The Hartree–Fock weight in HNP, from energy moments

HNP lies in the yz plane, with z pointing from N to P and H on the +y side. It has N–H = 1.03 Å, N–P = 1.56 Å and ∠HNP = 125°. Ĥ is the Coulomb Hamiltonian of 9 electrons (14 more are frozen) in 8 orbitals: 7a′² 8a′² 9a′² 2a″² 10a′¹ of Hartree–Fock (ROHF) in cc-pVDZ, and the 3 virtual combinations closest to the STO-3G space. Its rounded integrals define a finite-basis problem, not the continuum one. Energies are in mEh, with totals counted from E(ROHF) = −395.714 Eh. The spin-averaged Fock levels are 7a′ −751 (42% on N), 8a′ −545 (52% on P), 9a′ −460 (65% on N), 2a″ −424 (63% on N), 10a′ −116 (86% on P), 3a″ 158 (63% on P), 11a′ 500 (42% on P) and 12a′ 645 (41% on N). Percentages are uncertified weights of orbitals on atoms and, below, of vectors in excitations i → a of the ROHF determinant (only the largest are listed).

ψ is the lowest of 1204 ²A′ states (in Cs), with energy E₀. Bound w = |⟨Φ|ψ⟩|², for the ROHF determinant Φ, from its Lanczos coefficients a_k (diagonal) and b_k, which encode its energy moments, and a sharp floor under the second level. Bounds are rounded outwards. Widths are taken from the printed bounds; other table entries, intermediate steps and diagnostics use unrounded values.

As exceptions, (V/D)², the share of the variance and the share of the slack come from the printed numbers.

The second ²A′ level (76% 9a′ → 10a′), rounded down, is β = 95. A verified Cholesky factorization of Ĥ − β plus a rank-one term proves that only ψ lies below it (this step needs the whole matrix, and is not timed below). So w is Φ's whole weight below 95. These are the heaviest excitations in ψ, each with the norm V and mean energy D of its part of ĤΦ, and the first-order weight (V/D)² (all uncertified):
excitation | coupling V | energy D | (V/D)² | weight in ψ
2a″² → 3a″² | 129 | 618 | 0.044 | 0.024
9a′ 2a″ → 10a′ 3a″ | 71 | 679 | 0.011 | 0.0080
9a′ → 10a′ | 0 | – | 0 | 0.0052
9a′ 2a″ → 3a″ 11a′ | 102 | 1041 | 0.0096 | 0.0044
8a′ 2a″ → 10a′ 3a″ | 55 | 728 | 0.0057 | 0.0032

Their V² make up 33% of the variance, b₁² = 327.47². With a₁ = 0, Cantelli's inequality gives w ≥ 95²/(95² + 327.47²) ≈ 0.077. Next, a₂ = 1579.58, so the Ritz values are 789.79 ∓ √(789.79² + 327.47²) = −65.20 and 1644.78. As E₀ is below the first, averaging (Ĥ − 1644.78)² in Φ gives w ≤ (327.47² + 1644.78²)/1709.98² ≈ 0.962 (Gauss). For the other side, the pivots of the Lanczos matrix minus β start from d₁ = −95, with d₂ = 1579.58 − 95 + 327.47²/95 = 2613.4. Closing the chain with a* = β + b₂²/d₂ = 95 + 682.85²/2613.4 = 273.4 makes β an eigenvalue, with the levels −160.8, 95 and 1918.8 (Gauss–Radau) and the lowest eigenvector (1, −0.4912, 0.7723). No spectrum with these moments has less weight below β (Chebyshev–Markov–Stieltjes), so w ≥ 1/(1 + 0.4912² + 0.7723²) ≈ 0.544.

Repeating this for 10 steps (14 ms to find a_k and b_k), the lowest levels also enclose E₀ (Lehmann, Ritz). The last column uses the uncertified w = 0.92492:
k | a_k | b_k | d_k | a* | E₀ ≥ | E₀ ≤ | w ≥ | w ≤ | width/(1 − w)
1 | 0 | 327 | −95 | −1034 | −1128.8 | 0 | 0.077 | 1 | 12
2 | 1580 | 683 | 2613 | 273 | −160.9 | −65.1 | 0.544 | 0.962 | 5.6
3 | 2161 | 1126 | 1888 | 767 | −98.4 | −74.2 | 0.787 | 0.947 | 2.1
4 | 2464 | 1172 | 1696 | 904 | −85.1 | −77.2 | 0.873 | 0.939 | 0.88
5 | 2608 | 1244 | 1704 | 1003 | −81.2 | −78.3 | 0.905 | 0.934 | 0.39
6 | 2445 | 1281 | 1442 | 1232 | −80.1 | −78.8 | 0.916 | 0.931 | 0.20
7 | 2823 | 1384 | 1591 | 1298 | −79.64 | −79.05 | 0.9215 | 0.9289 | 0.099
8 | 2323 | 1202 | 1025 | 1504 | −79.52 | −79.22 | 0.9230 | 0.9274 | 0.059
9 | 2830 | 1469 | 1326 | 1723 | −79.46 | −79.31 | 0.9238 | 0.9263 | 0.033
10 | 3318 | 1366 | 1596 | 1265 | −79.424 | −79.353 | 0.9243 | 0.9257 | 0.019

At k = 3, 86% of the slack is in the lower bound, whose spectrum puts 0.17 at 95. The true second level has 0.0041, and the heaviest excited levels have 0.0043 at 146 (86% 2a″ → 3a″), 0.0063 at 540 (39% 2a″² → 3a″²) and 0.0057 at 594 (24% 9a′ → 12a′), uncertified. Lowering β to 8 or −45 would leave w ≥ 0.525 or 0.116. Knowing E₀ = −79.39 would give Eckart's w ≥ 95/174.39 ≈ 0.544, and Gordon's w ≤ 1/(1 + (79.39/327.47)²) ≈ 0.945, and then [0.869, 0.934] at k = 2, [0.907, 0.930] at k = 3 and [0.9191, 0.9276] at k = 4.

Varying N–P, with new orbitals each time:
N–P | b₁ | a₂ | b₂ | β | w ≥ (Cantelli) | w at k = 2 | w later | heaviest excitation
1.40 Å | 315 | 1683 | 671 | 149 | 0.183 | [0.704, 0.969] | [0.9432, 0.9466] at k = 7 | 1.5% 2a″² → 3a″²
1.56 Å | 327 | 1580 | 683 | 95 | 0.077 | [0.544, 0.962] | [0.9230, 0.9274] at k = 8 | 2.4% 2a″² → 3a″²
1.80 Å | 345 | 1399 | 676 | 23 | 0.004 | [0.264, 0.949] | [0.8788, 0.8827] at k = 11 | 4.3% 2a″² → 3a″²
2.10 Å | 338 | 1191 | 662 | −47 | none | [0.032, 0.935] | [0.7430, 0.7475] at k = 15 | 6.9% 2a″² → 3a″²
2.50 Å | 199 | 1163 | 599 | −93 | none | [0, 0.974] | [0.1460, 0.1521] at k = 20 | 45% 9a′ 2a″ → 3a″ 11a′

So w falls at each step from 1.40 Å to 2.50 Å.